A one-dimensional cluster A₂BC with contact forces

The real line holds two bosons A of mass 1, one particle B of mass 2 and one particle C of mass 2. H = Σpᵢ²/2mᵢ + Σgᵢⱼδ(xᵢ − xⱼ) over six pairs (ħ = 1), where g(AA) = 0, g(AB) = 1, g(AC) = −3 and g(BC) = −3. Is A₂BC stable, and where is the bottom E of its spectrum?

Decimal bounds, including those on the margin of stability, are rounded outwards (lower ones down, upper ones up). Percentages come from the printed bounds.

A pair of reduced mass μ has the cusp exp(−κ|x|), with κ = −μg: κ(AA) = 0 × 1/2 = 0, κ(AB) = −1 × 2/3 = −2/3, κ(AC) = 3 × 2/3 = 2 and κ(BC) = 3 × 1 = 3. So AC is bound at −½ × 2 × 3 = −3 and BC is bound at −½ × 3 × 3 = −9/2.

Hall–Post: the internal kinetic energy is the sum of the pairs' relative ones with weights (mᵢ + mⱼ)/6, and each weight divides that pair's energy. Dropping the AB repulsion leaves E ≥ −2 × 3/(1/2) − (9/2)/(2/3) = −75/4 = −18.7500.

Barta: E is at least the least Hψ/ψ of any positive ψ. The product ψ of the six cusps cancels every δ, and decays in each gap at the rate a = Σκ of the pairs spanning it. With vᵢ = −∂ᵢ ln ψ/mᵢ, the six orderings up to reflection have
ordering | a | v | Hψ/ψ = −Σ½mv² | probability
AABC | 4/3, 8/3, 7 | −4/3, −4/3, −13/6, 7/2 | −8/9 − 8/9 − 169/36 − 49/4 = −337/18 | 65/788
AACB | 4/3, 8/3, 5/3 | −4/3, −4/3, 1/2, 5/6 | −8/9 − 8/9 − 1/4 − 25/36 = −49/18 | 273/788
ABAC | 4/3, 13/3, 7 | −4/3, −3/2, −8/3, 7/2 | −8/9 − 9/4 − 32/9 − 49/4 = −341/18 | 10/197
ABCA | 4/3, 13/3, 4/3 | −4/3, −3/2, 3/2, 4/3 | −8/9 − 9/4 − 9/4 − 8/9 = −113/18 | 105/394
ACAB | 4/3, 13/3, 5/3 | −4/3, −3/2, 8/3, 5/6 | −8/9 − 9/4 − 32/9 − 25/36 = −133/18 | 42/197
BAAC | 5/3, 13/3, 7 | −5/6, −8/3, −8/3, 7/2 | −25/36 − 32/9 − 32/9 − 49/4 = −361/18 | 8/197
The least value, in BAAC, proves E ≥ −361/18 ≥ −20.0556. The probabilities go as 1/Πa, and averaging gives E ≤ −8879/1182 ≤ −7.5118.

The v need not be a gradient. Squaring ∂ᵢ + mᵢvᵢ proves E ≥ −max Σ½mv² whenever the separation speeds of two neighbours, before and after their exchange, add up to at least −2g: 0 for AA, −2 for AB, 6 for AC and 6 for BC. The optimum rounds to this, with v reversed and negated in mirror images.
ordering | v | Σ½mv²
AABC | −0.9, −0.9, −1.55, 2.45 | 9.215
AACB | −2.2, −2.2, 0.1, 2.1 | 9.26
ABAC | −0.57, −0.93, −2.28, 2.36 | 9.19615
ABCA | −1.56, −1.76, 1.24, 2.6 | 9.232
ACAB | −2.7, −0.96, 2.74, 0.94 | 9.204
BAAC | −0.33, −1.97, −1.97, 2.29 | 9.2339
In ABCA, for instance, AB has −0.2 − 1.8 = −2 with BACA, BC has 3 + 3 = 6 with ACBA and CA has 1.36 + 4.64 = 6 with ABAC. Hence E ≥ −9.26.

For an upper bound, let the rate in a gap depend freely on the two groups that it separates: a = 1.9 for A–ABC, 2.7 for B–A₂C, 6 for C–A₂B, 3.4 for A₂–BC and 4.6 for AB–AC.
ordering | probability | v | Σ½mv² | contacts Σga
AABC | 0.1182 | −1.9, −1.5, −1.3, 3 | 13.62 | 3.4 − 18 = −14.6
AACB | 0.2627 | −1.9, −1.5, 0.35, 1.35 | 4.875 | −10.2 − 8.1 = −18.3
ABAC | 0.0874 | −1.9, −1.35, −1.4, 3 | 13.61 | 1.9 + 4.6 − 18 = −11.5
ABCA | 0.2760 | −1.9, −1.35, 1.35, 1.9 | 7.255 | 1.9 − 13.8 − 5.7 = −17.6
ACAB | 0.1942 | −1.9, −1.35, 1.9, 1.35 | 7.255 | −5.7 − 13.8 + 2.7 = −16.8
BAAC | 0.0615 | −1.35, −1.9, −1.4, 3 | 13.61 | 2.7 − 18 = −15.3
The unrounded entries give E ≤ −8.2713, and sums of 3, 8 and 24 such functions, with identical particles told apart and then symmetrized, give −8.3800, −8.5219 and −8.5642 (0.88 s).

Against E ≤ −8.5642, relative gaps are 119% for Hall–Post, 134% for Barta and 7.7% for the unrounded v, whose bound is −9.2253 (8 ms). Dropping the AB repulsion lowers that to −11.243. Uncertified, the optimum's multipliers (and the trial state) give probability 0.223 (0.270) to ABCA, 0.195 (0.238) to AACB and 0.185 (0.186) to ACAB, the trial state's three likeliest orderings, while ⟨δ⟩ is 0.86 (0.97) for AA, 0.72 (0.98) for AB, 1.93 (1.82) for AC and 2.76 (2.71) for BC.

The same bound on the fragments gives thresholds of at least −6.8227 for A + ABC, at least −6.1767 for B + A₂C, −9/2 for A₂ + BC, −3 for AB + AC and 0 for C + A₂B. So A₂BC is stable, by at least 1.7415, or about 20% of |E|.